Critical couplings of the finite-range well r²(1 − r⁶)² in two dimensions, from Birman–Schwinger traces

In the continuum in two dimensions, H = −∇² − g v(r) (ħ = 1, mass ½), with v(r) = r²(1 − r⁶)² for r < 1 and v = 0 beyond. Bound states with |m| = 1 appear at couplings g₁ < g₂ < …. Bound the first two from the sums Tₙ = Σⱼ gⱼ⁻ⁿ, then repeat for |m| = 2 and for |m| = 3.

Bounds are rounded outwards (lower ones down, upper ones up). Percentages come from the printed numbers.

At zero energy the radial function is r f, with f″ + 3f′/r = −g v f and f(0) = 1. It joins 1/r at r = 1 when the Jost function D(g) = f(1) + f′(1)/2 vanishes. In f = Σ(−g)ⁿfₙ, with f₀ = 1, the step from v fₙ to fₙ₊₁ turns r^p into r^(p+2)/((p + 2)(p + 4)). With D = Σ(−g)ⁿdₙ, so that dₙ₊₁ = ∫₀¹ r v fₙ dr/2:

v f₀ = r² − 2r⁸ + r¹⁴
f₁ = r⁴/24 − r¹⁰/60 + r¹⁶/288
d₁ = 1/8 − 1/10 + 1/32 = 9/160 = 0.05625
v f₁ = r⁶/24 − r¹²/10 + 113r¹⁸/1440 − 17r²⁴/720 + r³⁰/288
f₂ = r⁸/1920 − r¹⁴/2240 + 113r²⁰/633600 − 17r²⁶/524160 + r³²/313344
d₂ = 1/384 − 1/280 + 113/57600 − 17/37440 + 1/18432 = 2771/4659200 ≈ 0.0005947373
d₃ ≈ 2.600364×10⁻⁶, d₄ ≈ 6.192361×10⁻⁹, d₅ ≈ 9.267903×10⁻¹²

Decimals are shown rounded, and later steps use unrounded values. D is the determinant Π(1 − g/gⱼ) of a positive kernel, so T₁ = d₁, T₂ = d₁T₁ − 2d₂, and so on by Newton's identities:

T₂ = 81/25600 − 2771/2329600 = 23/11648 ≈ 0.001974588
T₃ = 207/1863680 − 24939/745472000 + 22837453/2927468544000 = 6011/70371840 ≈ 0.00008541769
T₄ ≈ 4.804745×10⁻⁶ − 1.174361×10⁻⁶ + 1.462705×10⁻⁷ − 2.476944×10⁻⁸ ≈ 3.751885×10⁻⁶
T₅ ≈ 1.650751×10⁻⁷

Positivity means Tₙ^(−1/n) < g₁ < Tₙ₋₁/Tₙ. By Bonferroni's inequalities, the first zero of D cut off at order n is a lower bound for odd n and an upper one for even n. A validated node count gives 22.7230479 < g₁ < 22.7230480, and brackets give each printed bound's relative error, from the middle of that interval.

n | Tₙ^(−1/n) | Tₙ₋₁/Tₙ | zero at order n
1 | 17.7 (22%) | none | 17.7 (22%)
2 | 22.50 (0.98%) | 28.5 (25%) | 23.8 (4.7%)
3 | 22.706 (0.075%) | 23.12 (1.7%) | 22.675 (0.21%)
4 | 22.7215 (0.0068%) | 22.767 (0.19%) | 22.7248 (0.0077%)
5 | 22.72289 (0.00070%) | 22.7284 (0.024%) | 22.723008 (0.00018%)

Four traces also define a 2×2 Ritz problem, (T₁ − gT₂)(T₃ − gT₄) = (T₂ − gT₃)², or g² − 377.5559g + 8069.375 = 0. Its roots G₁ ≈ 22.7426 and G₂ ≈ 354.81 give g₁ ≤ 22.743, 2.2 times closer than T₃/T₄, and g₂ ≤ 355. Taking G₂⁻⁴ ≈ 6.31×10⁻¹¹ out of T₄ raises that trace's bound from 22.72153 to g₁ ≥ 22.72162, which removes 5.9% of its error. Taking G₁⁻² ≈ 0.0019334 out of T₂ gives g₂ ≥ 155, which is 13% below the node count's g₂ ≈ 178.75.

For |m| = 2, the divisor is (p + 2)(p + 6) and D = f(1) + f′(1)/4:
v f₀ = r² − 2r⁸ + r¹⁴
f₁ = r⁴/32 − r¹⁰/70 + r¹⁶/320
d₁ = 1/16 − 1/20 + 1/64 = 9/320 = 0.028125
v f₁ = r⁶/32 − 43r¹²/560 + 141r¹⁸/2240 − 23r²⁴/1120 + r³⁰/320
f₂ = r⁸/3072 − 43r¹⁴/141120 + 47r²⁰/358400 − 23r²⁶/873600 + r³²/368640
d₂ = 1/1024 − 43/31360 + 141/179200 − 23/116480 + 1/40960 = 28593/130457600 ≈ 0.0002191747
d₃ ≈ 7.883725×10⁻⁷, d₄ ≈ 1.626951×10⁻⁹
T₂ = 81/102400 − 28593/65228800 = 5751/16307200 ≈ 0.0003526663
T₃ = 51759/5218304000 − 257337/41746432000 + 888617/375717888000 = 5527/903168000 ≈ 6.119570×10⁻⁶
T₄ ≈ 1.721129×10⁻⁷ − 7.729552×10⁻⁸ + 2.217298×10⁻⁸ − 6.507803×10⁻⁹ ≈ 1.104826×10⁻⁷
Then g² − 626.7786g + 31524.88 = 0, so 54.851 ≤ g₁ ≤ 55.15 and, from T₂, 204 ≤ g₂ ≤ 572.

For |m| = 3, the divisor is (p + 2)(p + 8) and D = f(1) + f′(1)/6:
v f₀ = r² − 2r⁸ + r¹⁴
f₁ = r⁴/40 − r¹⁰/80 + r¹⁶/352
d₁ = 1/24 − 1/30 + 1/96 = 3/160 = 0.01875
v f₁ = r⁶/40 − r¹²/16 + 93r¹⁸/1760 − r²⁴/55 + r³⁰/352
f₂ = r⁸/4480 − r¹⁴/4480 + 93r²⁰/915200 − r²⁶/45760 + r³²/428032
d₂ = 1/1920 − 1/1344 + 31/70400 − 1/8580 + 1/67584 = 5913/51251200 ≈ 0.0001153729
d₃ ≈ 3.516698×10⁻⁷, d₄ ≈ 6.391638×10⁻¹⁰
T₂ = 9/25600 − 5913/25625600 = 387/3203200 ≈ 0.0001208167
T₃ = 1161/512512000 − 17739/8200192000 + 493123/467410944000 = 16901/14606592000 ≈ 1.157080×10⁻⁶
T₄ ≈ 2.169526×10⁻⁸ − 1.393897×10⁻⁸ + 6.59381×10⁻⁹ − 2.55666×10⁻⁹ ≈ 1.179344×10⁻⁸
Then g² − 945.6236g + 82532.83 = 0, so 95.96 ≤ g₁ ≤ 97.3 and, from T₂, 256 ≤ g₂ ≤ 849.

In these two cases node counts give g₁ ≈ 54.883 and 96.145, and g₂ ≈ 249.46 and 328.62, so g₂/g₁ goes from 7.87 to 4.55 and 3.42. Bargmann's 1/T₁ now falls short of g₁ by 35% and 45%, and T₂^(−1/2) by 3.0% and 5.4%. Since 97.3 < 155, the first |m| = 3 level binds before the second |m| = 1 level.